Weighted cluster bounds for the t–Jz model on the body-centred cubic lattice at n = 1/3

Spin-½ electrons move on an infinite three-dimensional lattice, and the operators c are projected so that no site is doubly occupied. The bond vectors, in the lattice basis, are (1,0,0), (0,1,0), (0,0,1), (1,1,1). Each site has eight bonds.

  H = Σ_bonds [−t T_ij + Jz(Sᶻ_i Sᶻ_j − (1/4) n_i n_j)],

with T_ij = Σ_σ (c†_iσ c_jσ + h.c.), n_i = n_i↑ + n_i↓ and S_i the spin at i. Here t = 1 and Jz = 1. There are n = 1/3 electrons per site, with any magnetization, and e is the ground-state energy per site. How well do clusters of 2 to 10 sites bound e from below?

Bounds are rounded outwards (lower ones down, upper ones up), and a tiny safety margin can shift even round values. Unless stated otherwise, gaps and percentages come from the printed numbers.

Single bonds. First write H as a sum of two-site operators h.
  4 per cell: h = −T_12 + Sᶻ_1 Sᶻ_2 − 0.25 n_1 n_2. With N = 0 to 2 electrons the lowest levels are 0, −1 and −0.5.
A bond holds N = 2/3 on average, and the cheapest mixture has N = 0 and 1, with weights 1/3 and 2/3, so e ≥ 4 × [1/3 × (0) + 2/3 × (−1)] ≥ −2.6667.

Upper bounds come from trial states. Uncorrelated sites, filled at random, have energy −1/9. A Fermi sea with one fixed spin direction on each site (a net spin of 0.17 per site) gives e ≤ −1.0790. Separate rods holding 7/12 of the bonds, in matrix-product states of bond dimension 50, give e ≤ −1.0102. A gap is the distance from a lower bound to −1.0790, relative to the energy −1/9 + 1.0790 ≈ 0.9679 gained over the uncorrelated sites.

Anderson's clusters. Averaging a ground state over the lattice's symmetries keeps its energy and gives equivalent terms equal means. So if a cluster operator h has the same total coefficient, for each type of term, as one cell of H − μ Σ n_i, then e − (1/3)μ = ⟨h⟩, which is at least the lowest level λ of h over all sectors of particle number and Sᶻ. Each bound has its own best μ, and a cluster's means refer to a mixture of the lowest states of h with the right density. The table gives the lower bound on e when each total is shared equally, and when the shares are optimized. Sites are named by position, so 100 is the site at (1,0,0).
row | sites | shape | bonds | largest sector | equal weights | optimized | gap | seconds
(a) | 000 001 011 | path | 2 | 6 | −2.8285 | −2.6667 | 164% | <0.1
(b) | 000 001 011 111 | 4-ring | 4 | 12 | −2.3632 | −2.3632 | 133% | <0.1
(c) | 000 001 010 111 | star | 3 | 12 | −2.5466 | −2.3716 | 134% | <0.1
(d) | 000 001 010 011 111 | three 4-rings | 6 | 30 | −2.3222 | −2.2950 | 126% | <0.1
(e) | 000 001 011 101 112 | star | 4 | 30 | −2.4749 | −2.2864 | 125% | <0.1
(f) | 000 001 011 101 111 112 | six 4-rings | 8 | 90 | −2.3646 | −2.2864 | 125% | 0.2
(g) | 000 011 101 110 111 222 | star | 5 | 90 | −2.4716 | −2.2667 | 123% | 0.2
(h) | 000 001 010 011 101 111 112 | eight 4-rings | 10 | 210 | −2.1692 | −2.1326 | 109% | 0.4
(i) | 000 011 101 111 121 211 222 | star | 6 | 210 | −2.2759 | −2.0826 | 104% | 0.5
(j) | 000 001 010 011 100 101 110 111 | twelve 4-rings | 13 | 560 | −1.9770 | −1.9442 | 89% | 1
(k) | 000 011 101 110 111 112 121 211 | star | 7 | 560 | −2.1234 | −1.9394 | 89% | 2
(l) | 000 001 002 011 012 101 102 111 112 | 15 4-rings | 15 | 1680 | −1.9240 | −1.8665 | 81% | 5
(m) | 000 011 101 110 111 112 121 211 222 | star | 8 | 1680 | −2.0001 | −1.8238 | 77% | 9
(n) | 000 001 002 011 012 101 102 111 112 113 | 18 4-rings | 17 | 4200 | −1.9036 | −1.8220 | 77% | 11
(o) | 000 001 011 101 110 111 112 121 211 222 | six 4-rings, four dangling sites | 12 | 4200 | −2.0502 | −1.8126 | 76% | 9
With equal weights (e), (f), (g), (m) and (o) each lose to some smaller cluster. Optimized, (l) with 9 sites beats every equal-weight row. At equal size, optimized (e) beats (d), (g) beats (f), (i) beats (h), (k) beats (j), (m) beats (l) and (o) beats (n) despite having fewer bonds.

Number the sites as listed, from 1. Row (c) has bonds 12 13 14. Its optimized weights, at μ = −4.21, round to
  h = −4(T_12 + T_13 + T_14)/3 + 4(Sᶻ_1 Sᶻ_2 + Sᶻ_1 Sᶻ_3 + Sᶻ_1 Sᶻ_4)/3 − (n_1 n_2 + n_1 n_3 + n_1 n_4)/3 + 2.5 n_1 + 1.71(n_2 + n_3 + n_4)/3.
With 0, 1, 2, … electrons the lowest levels are about 0.00, −0.968, −0.969, −0.15, 2.21. The proved minimum gives e ≥ −0.9688 − 4.21 × 1/3 ≥ −2.3722. A separate certificate, not shown, has less rounded coefficients, and its own minimum over all particle numbers gives −2.3716.

Row (e) has bonds 12 23 24 25. Its optimized weights, at μ = −4.84, round to
  h = −4(T_12 + T_23 + T_24 + T_25)/4 + 4(Sᶻ_1 Sᶻ_2 + Sᶻ_2 Sᶻ_3 + Sᶻ_2 Sᶻ_4 + Sᶻ_2 Sᶻ_5)/4 − (n_1 n_2 + n_2 n_3 + n_2 n_4 + n_2 n_5)/4 + 2.32(n_1 + n_3 + n_4 + n_5)/4 + 2.52 n_2.
The levels are about 0.00, −0.673, −0.673, 0.03, 0.74, 2.84. The proved minimum gives e ≥ −0.6732 − 4.84 × 1/3 ≥ −2.2866. A separate certificate with less rounded coefficients gives −2.2864.

Row (g) has bonds 15 25 35 45 56. Its optimized weights, at μ = −1.56, round to
  h = −4(T_15 + T_25 + T_35 + T_45 + T_56)/5 + 4(Sᶻ_1 Sᶻ_5 + Sᶻ_2 Sᶻ_5 + Sᶻ_3 Sᶻ_5 + Sᶻ_4 Sᶻ_5 + Sᶻ_5 Sᶻ_6)/5 − (n_1 n_5 + n_2 n_5 + n_3 n_5 + n_4 n_5 + n_5 n_6)/5 − 0.37(n_1 + n_2 + n_3 + n_4 + n_6)/5 + 1.93 n_5.
The levels are about 0.00, −1.12, −1.747, −1.745, −1.744, −1.717, −0.44. The proved minimum gives e ≥ −1.7467 − 1.56 × 1/3 = −2.2667.

Row (m) has bonds 15 25 35 45 56 57 58 59. In its certificate, at μ = −1.44, h is the sum over rows of the coefficient times the average of the operators.
operators | equal share | mean at equal shares (uncertified) | optimized coefficient, rounded
T_ij, total −4:
  T_15 | 1/8 | 0.44 | −0.5
  T_25, T_35, T_45, T_56, T_57, T_58, T_59 | 7/8 | 0.44 | −3.5
Sᶻ_i Sᶻ_j, total 4:
  Sᶻ_1 Sᶻ_5 | 1/8 | −0.02 | 0.5
  Sᶻ_2 Sᶻ_5, Sᶻ_3 Sᶻ_5, Sᶻ_4 Sᶻ_5, Sᶻ_5 Sᶻ_6, Sᶻ_5 Sᶻ_7, Sᶻ_5 Sᶻ_8, Sᶻ_5 Sᶻ_9 | 7/8 | −0.02 | 3.5
n_i n_j, total −1:
  n_1 n_5 | 1/8 | 0.15 | −0.12
  n_2 n_5, n_3 n_5, n_4 n_5, n_5 n_6, n_5 n_7, n_5 n_8, n_5 n_9 | 7/8 | 0.15 | −0.88
n_i, total 1.44:
  n_1 | 1/9 | 0.31 | −0.02
  n_2, n_3, n_4, n_6, n_7, n_8, n_9 | 7/9 | 0.31 | −0.17
  n_5 | 1/9 | 0.56 | 1.63
The levels are about 0.00, −0.84, −1.344, −1.344, −1.345, −1.341, −1.338, −1.328, −1.315, −0.56. The proved minimum gives e ≥ −1.3452 − 1.44 × 1/3 = −1.8252. A separate certificate with less rounded coefficients gives −1.8238. Equal weights let ⟨n_5⟩ exceed ⟨n_2⟩ by 0.25, and the optimum brings both to about 0.33.

Reweighting (m) gains 0.1763, or 19% of its gap at equal weights. By the unrounded bounds of separate runs, reweighting only n_i gives over 99% of that gain, only T_ij gives under 1%, only Sᶻ_i Sᶻ_j gives under 1% and only n_i n_j gives under 1%. Reweighting all but n_i gives under 1%, all but T_ij gives over 99%, all but Sᶻ_i Sᶻ_j gives over 99% and all but n_i n_j gives over 99%.

The gap 0.7448 of (m) splits among the terms of H by the difference of their uncertified means:
term | coefficient per site | mean in the bound | in the best trial state | part of the gap
T_ij | −4 | 0.42441 | 0.24576 | 0.715
Sᶻ_i Sᶻ_j | 4 | −0.01042 | 0.00000 | 0.042
n_i n_j | −1 | 0.08444 | 0.09601 | −0.012

Result: −1.8126 ≤ e ≤ −1.0790, a gap of 76%. The lower bound comes from row (o), by a separate certificate that is not shown.